Free energy of the three-species Widom–Rowlinson gas on the bow-tie lattice

The infinite bow-tie lattice has sites A and B in each cell (x,y). The bonds are A–A(1,0), A–B, A–B(−1,0), A–B(0,−1), A–B(−1,−1) and their translates, where a bare letter means cell 0. Each site is empty (0, with n = 0) or holds a particle a, b or c (n = 1). cᵢⱼ is 1 for two particles of different species and otherwise 0. The Boltzmann weight has a factor (1 − cᵢⱼ) for each bond and (1/2)^nᵢ for each site. Z sums these weights on a box of N sites with free boundaries. Bound p = lim (ln Z)/N, which is −βf per site.

Bounds are rounded outwards (lower ones down, upper ones up). Gaps and percentages come from the printed numbers.

Give the states 0, a, b, c independent probabilities (1, 0, 0, 0) on A; (2/5, 1/5, 1/5, 1/5) on B, which breaks no exclusion. By Gibbs–Bogoliubov, p is at least any state's entropy plus its mean log weight, here 0.6661 + (3/10) ln(1/2), so p ≥ 0.4581.

Order the sites by y, then x, then letter, and write the weight as a product of one factor W per site, which depends on that site and on a few earlier ones, its shield. Summing over the last site turns its W into a number R(shield), and so on backwards, so each site multiplies Z by between min R and max R. Moving a positive factor from some sites in one W to their translates in another leaves p unchanged, and can make R more even. Each site is numbered 0, and its shield 1, 2, … is the first k of its list, but always includes those before the semicolon, with which it interacts.
A: B(−1,0), A(−1,0), B(0,−1), B(−1,−1); B(1,−1), B(2,−1), B(3,−1)
B: A; B(−1,0), B(1,−1), B(0,−1), B(2,−1), B(−2,0), B(3,−1)
Shield states are listed up to permuting the species. States that break an exclusion within the shield cannot occur, and are left out.

With nothing moved, only the sites that interact with site 0 matter.
A: With the exclusion already obeyed on 1–2 and 2–4, W = (1 − c₀₁)(1 − c₀₂)(1 − c₀₃)(1 − c₀₄) · (1/2)^n₀, so R(0000) = 1 + 3×1/2 = 5/2, R(00ab) = R(0ab0) = R(0aba) = R(a00b) = R(a0ab) = R(a0b0) = R(a0ba) = R(a0bb) = R(a0bc) = R(aab0) = R(aaba) = 1, and otherwise R = 3/2.
B: W = (1 − c₀₁) · (1/2)^n₀, so R(0) = 1 + 3×1/2 = 5/2, R(a) = 1 + 1/2 = 3/2.
Hence 1 × 3/2 ≤ e^(2p) ≤ 5/2 × 5/2, and 0.202 ≤ p ≤ 0.917.

At k = 1, move factors from 2 of A to 0 of A; 1 of A to 0 of B; 3 of A to 0 of B; 4 of A to 0 of B; 1 of B to 0 of A and 1,2 of A to 0,1 of B.
A: With the exclusion already obeyed on 1–2 and 2–4, W = (1 − c₀₁)(1 − c₀₂)(1 − c₀₃)(1 − c₀₄) · (1/2)^n₀ · (7/8)^(n₀ − n₁ + n₁n₂ − n₂ − n₃ − n₄) · (7/10)^n₀. The 27 sums run from R(00ab) = 1.306 to R(0aaa) = 1.493 + 0.457 = 1.950.
B: W = (1 − c₀₁) · (1/2)^n₀ · (7/8)^(3n₀ − n₀n₁) · (10/7)^n₁, so R(0) = 1 + 3×0.335 = 2.005, R(a) = 1.42857 + 0.54688 ≈ 1.975.
Hence, rounding outwards, 1.306 × 1.975 ≤ e^(2p) ≤ 1.950 × 2.005, and 0.473 ≤ p ≤ 0.682.

Next, arbitrary moved factors are optimized for each side separately, the lower one by a local search. The upper bound is then the Markov entropy decomposition, which replaces the entropy per site by that of a site given its shield. Gaps are relative to Δ ≈ 0.563, the midpoint of the best bounds.
k | shield states | p ≥ | p ≤ | gap/Δ | time
1 | 29 | 0.527 | 0.649 | 22% | 0.1 s
2 | 31 | 0.537 | 0.633 | 17% | 0.2 s
3 | 38 | 0.544 | 0.626 | 15% | 0.2 s
4 | 54 | 0.557 | 0.590 | 5.9% | 0.1 s
5 | 182 | 0.5589 | 0.5679 | 1.6% | 0.2 s
6 | 662 | 0.5617 | 0.5647 | 0.53% | 0.7 s
7 | 2,518 | 0.5620 | 0.5644 | 0.43% | 7 s

Adding B(1,−1) for A and B(2,−1) for B at k = 5 divides the gap by 3.7, while adding B(1,−1) for B at k = 3 removes 15% of it. The Bethe approximation, 0.5606, lies 0.25% of Δ below the best lower bound. At k = 5, the upper bound is 0.917 with nothing moved, 0.6932 with one-site factors, 0.6010 with pairs, 0.5703 with triples and 0.5679 with four-site factors, as with all factors.

The local distribution that attains the k = 7 upper bound has, uncertified, ⟨nᵢ⟩ = 0.314, against 0.300 in the product state. With the weight (1/2)^(nᵢ) changed to w^(nᵢ), w = 5/12 gives p ≤ 0.5092 and w = 3/5 gives p ≤ 0.6238. As p is convex in ln w, with slope ⟨nᵢ⟩, chords to p ≥ 0.5620 prove 0.289 ≤ ⟨nᵢ⟩ ≤ 0.339, averaged over sites. For the entropy s = p − ⟨nᵢ⟩ ln(1/2) that means 0.762 ≤ s ≤ 0.800, out of ln 4 = 1.386.